Barta's bound for the XXZ model on a pair of butterflies sharing a body site

For 7 spins 1/2, H = Σ (−SᵢˣSⱼˣ − SᵢʸSⱼʸ + SᵢᶻSⱼᶻ) over 10 bonds: 1–2, 1–4, 1–5, 2–3, 2–4, 2–5, 2–6, 2–7, 3–6, 3–7. Bound the lowest energy E with total Sᶻ = 1/2, and the step from E to the lowest energy with Sᶻ = 3/2.

Bounds are rounded outwards (lower ones down, upper ones up) unless marked “about”. Errors and the step's range come from the printed bounds.

Every exchange element is −1/2, though the graph has odd loops, so E ≥ min Hψ/ψ for any ψ > 0 on the 35 configurations with 3 spins down. If a counts antiparallel bonds, ψ = 1 has Hψ/ψ = 2.5 − a. As a is at most 8 and averages 10×2×3×4/(7×6) = 40/7, −5.5 ≤ E ≤ −3.214.

Take ψ = tᵃ with t = 1.4. Exchanging an antiparallel bond's spins adds −½t^(the change in a) to the diagonal energy. The worst configuration at each a:
a | configurations | down spins of the worst | Hψ/ψ
8 | 1 | {1,2,3} | −1.5 − ½(4t⁻¹ + 4t⁻²) ≥ −3.949
7 | 6 | {3,4,5} | −1 − ½(2 + 5t⁻¹) ≥ −3.786
6 | 14 | {1,3,4} | −0.5 − ½(t² + 2t + 3t⁻¹) ≥ −3.952
5 | 12 | {1,4,6} | −½(t² + 3t + 1) ≥ −3.580
3 | 2 | {1,4,5} | 1 − ½(t³ + 2t²) ≥ −2.332
So E ≥ −3.952. Raising t worsens the row a = 6, and lowering it a = 8. Numerically, those values of a hold 34% and 16% of the true state's weight.

For comparison, H is half the sum of the stars of 2, 3 and 6 bonds around every site, with the minima −(2 + 2)/4, −(3 + 2)/4 and −(6 + 2)/4, so E ≥ ½(−4×1 − 2×1.25 − 2) = −4.25.

The eigenvector certifies −3.68178 ≤ E ≤ −3.68177. Barta's and Rayleigh's bounds, each optimized, with parameters counted after symmetry and errors relative to that upper end:
  tᵃ (1 parameter): −3.951 (7.3%) and −3.645 (1.0%)
  a factor per bond and site (4 parameters): −3.750 (1.9%) and −3.663 (0.51%)
  + pairs at distance 2 (6 parameters): −3.708 (0.71%) and −3.68111 (0.018%)
Rayleigh's best t is about 1.552, and at its unrounded value Barta's bound is about −4.2.

With 2 spins down, such functions give [−2.8368, −2.83679]. So by them alone the step lies between −2.8368 + 3.68111 = 0.84431 and −2.83679 + 3.708 = 0.87121. That sector's eigenvector certifies [−2.83680, −2.83679], and the two eigenvectors narrow the difference to [0.84497, 0.84499].